The order of the low levels of Be₂H⁷⁺ (isosceles triangle with apex angle 90°, R = 1.5 bohr)

Two electrons move in the continuum around fixed nuclei: Be(1) and Be(2) are each a distance R from H, at an angle of 90°, where R = 1.5. In atomic units Ĥ = h₁ + h₂ + 1/r₁₂, with h = −∇²/2 − 4/r_Be(1) − 1/r_H − 4/r_Be(2). Energies omit the nuclear repulsion, 2·4/1.5 + 16/2.1213 ≈ 12.876. The point group is C2v, with Be(1) at (0, 1.06, −0.12), H at (0, 0, 0.94) and Be(2) at (0, −1.06, −0.12). Levels are numbered 1¹A₁, 2¹A₁, … in each sector. How much of their order can be proved?

Bounds are rounded outwards (lower ones down, upper ones up). Gaps come from the printed numbers.

The states of h below −2.56 are counted by the eigenvalues above 1 of its Birman–Schwinger kernel. Expanding that in 1518 Sturmians, with a bound on the rest, shows that eigenvalue number 18 is at most 0.968, so there are only 17: 8×a₁ + 4×b₂ + 4×b₁ + a₂. Gaussian orbitals |i⟩ approximate those, and 3×b₂ + a₂ + 4×a₁ + b₁ more allow for correlation. Bounds on their residuals prove h ≥ Σ eᵢ|i⟩⟨i| − 2.56(1 − P), where P projects on all 26. These are the main ones used below, with their radius about the centre of charge, their mean inverse distance from each kind of centre (which shows where they sit) and their e:

orbital | √⟨r²⟩ | ⟨1/r_Be(1)⟩ | ⟨1/r_H⟩ | e
1a₁ | 1.13 | 2.21 | 0.68 | −10.596
1b₂ | 1.14 | 2.25 | 0.67 | −10.548
2a₁ | 1.00 | 0.92 | 1.30 | −5.752
3a₁ | 1.30 | 0.80 | 0.82 | −4.861
1b₁ | 1.4 | 0.77 | 0.70 | −4.705
4a₁ | 1.9 | 0.72 | 0.54 | −3.999

Without repulsion a configuration has its bare energy, the sum of its e. A state with an electron outside P is only known to lie above −10.596 − 2.56 = −13.156, a ceiling on every bound from these orbitals. Bazley's projection restores part of the repulsion: by Cauchy–Schwarz, 1/r₁₂ is at least the operator that is (Q r₁₂ Q)⁻¹ on a set Q of configurations and 0 elsewhere, so that replacement lowers every level. Here Q holds all 676 products, and the true Ĥ in the same space gives upper bounds (20 s). Each gap is relative to the level's distance below the one-electron ion at −10.591.

level | leading configuration (uncertified) | its bare energy | lower | upper | gap
1¹A₁ | (1a₁)² 53% | −10.596 − 10.596 = −21.192 | −20.665 | −20.654 | 0.11%
1³B₂ | 1a₁ 1b₂ over 99% | −10.596 − 10.548 = −21.144 | −20.664 | −20.653 | 0.11%
1¹B₂ | 1a₁ 1b₂ 98% | −10.596 − 10.548 = −21.144 | −19.044 | −18.791 | 3.1%
2¹A₁ | (1b₂)² 51% | −10.548 − 10.548 = −21.096 | −19.041 | −18.789 | 3.1%
1³A₁ | 1a₁ 2a₁ 98% | −10.596 − 5.752 = −16.348 | −15.600 | −15.581 | 0.38%
2³B₂ | 1b₂ 2a₁ 98% | −10.548 − 5.752 = −16.300 | −15.550 | −15.531 | 0.38%
3¹A₁ | 1a₁ 2a₁ 95% | −10.596 − 5.752 = −16.348 | −15.516 | −15.470 | 0.94%
2¹B₂ | 1b₂ 2a₁ 95% | −10.548 − 5.752 = −16.300 | −15.482 | −15.438 | 0.91%
2³A₁ | 1a₁ 3a₁ 93% | −10.596 − 4.861 = −15.457 | −14.789 | −14.771 | 0.43%
4¹A₁ | 1a₁ 3a₁ 90% | −10.596 − 4.861 = −15.457 | −14.750 | −14.720 | 0.73%
3³B₂ | 1b₂ 3a₁ 92% | −10.548 − 4.861 = −15.409 | −14.739 | −14.722 | 0.41%
3¹B₂ | 1b₂ 3a₁ 88% | −10.548 − 4.861 = −15.409 | −14.721 | −14.695 | 0.63%
1³B₁ | 1a₁ 1b₁ 91% | −10.596 − 4.705 = −15.301 | −14.670 | −14.653 | 0.42%
1¹B₁ | 1a₁ 1b₁ 88% | −10.596 − 4.705 = −15.301 | −14.646 | −14.625 | 0.52%
1³A₂ | 1b₂ 1b₁ 89% | −10.548 − 4.705 = −15.253 | −14.623 | −14.607 | 0.40%
1¹A₂ | 1b₂ 1b₁ 85% | −10.548 − 4.705 = −15.253 | −14.619 | −14.601 | 0.45%
3³A₁ | 1a₁ 4a₁ 68% | −10.596 − 3.999 = −14.595 | −14.137 | −14.123 | 0.40%
5¹A₁ | 1a₁ 4a₁ 65% | −10.596 − 3.999 = −14.595 | −14.126 | −14.111 | 0.43%
4¹B₂ | 1b₂ 4a₁ 58% | −10.548 − 3.999 = −14.547 | −14.120 | −14.106 | 0.40%
4³B₂ | 1b₂ 4a₁ 54% | −10.548 − 3.999 = −14.547 | −14.118 | −14.104 | 0.40%

The same calculation puts every other level at −14.067 or above, so exactly 11·1 + 9·3 = 38 states lie lower, counting each level's spin and spatial degeneracy. The proved order is {1¹A₁, 1³B₂} < {1¹B₂, 2¹A₁} < 1³A₁ < 2³B₂ < {3¹A₁, 2¹B₂} < 2³A₁ < {4¹A₁, 3³B₂, 3¹B₂} < 1³B₁ < 1¹B₁ < {1³A₂, 1¹A₂} < {3³A₁, 5¹A₁, 4¹B₂, 4³B₂}, with chains of overlapping enclosures in braces. Within braces, 3³B₂ lies below 3¹B₂; 3³A₁ lies below 4¹B₂ and 4³B₂. Repulsion puts 2³B₂ below 3¹A₁, although 1b₂ 2a₁ starts 0.048 above 1a₁ 2a₁.

Separate Temple–Lehmann bounds with correlated Gaussians narrow 1¹A₁ to [−20.6550269, −20.6549740], 1³B₂ to [−20.6534496, −20.6534375] and 1¹B₂ to [−18.8068325, −18.8067613]. That sharpens the order to 1¹A₁ < 1³B₂ < {2¹A₁, 1¹B₂} < 1³A₁ < 2³B₂ < {3¹A₁, 2¹B₂} < 2³A₁ < {4¹A₁, 3³B₂, 3¹B₂} < 1³B₁ < 1¹B₁ < {1³A₂, 1¹A₂} < {3³A₁, 5¹A₁, 4¹B₂, 4³B₂}. Within braces, 3³B₂ lies below 3¹B₂; 3³A₁ lies below 4¹B₂ and 4³B₂.

Where one configuration makes up at least half of both a triplet and a singlet of the same symmetry, the best of these enclosures test Hund's rule. The means are those of the pure configuration in each spin:

configuration | levels | ⟨r₁₂⟩ | ⟨1/r₁₂⟩ | singlet − triplet | lower level
1a₁ 1b₂ | 1³B₂, 1¹B₂ | 2.14, 0.550 | 0.482, 2.49 | [1.8466050, 1.8466883] | triplet
1a₁ 2a₁ | 1³A₁, 3¹A₁ | 1.45, 1.41 | 0.792, 0.933 | [0.065, 0.130] | triplet
1b₂ 2a₁ | 2³B₂, 2¹B₂ | 1.47, 1.41 | 0.794, 0.918 | [0.049, 0.112] | triplet
1a₁ 3a₁ | 2³A₁, 4¹A₁ | 1.61, 1.56 | 0.744, 0.830 | [0.021, 0.069] | triplet
1b₂ 3a₁ | 3³B₂, 3¹B₂ | 1.60, 1.58 | 0.750, 0.817 | [0.001, 0.044] | triplet
1a₁ 1b₁ | 1³B₁, 1¹B₁ | 1.67, 1.61 | 0.726, 0.804 | [0.007, 0.045] | triplet
1b₂ 1b₁ | 1³A₂, 1¹A₂ | 1.65, 1.64 | 0.732, 0.794 | [−0.012, 0.022] | undecided
1a₁ 4a₁ | 3³A₁, 5¹A₁ | 2.03, 2.00 | 0.628, 0.714 | [−0.003, 0.026] | undecided
1b₂ 4a₁ | 4³B₂, 4¹B₂ | 2.03, 2.01 | 0.634, 0.710 | [−0.016, 0.012] | undecided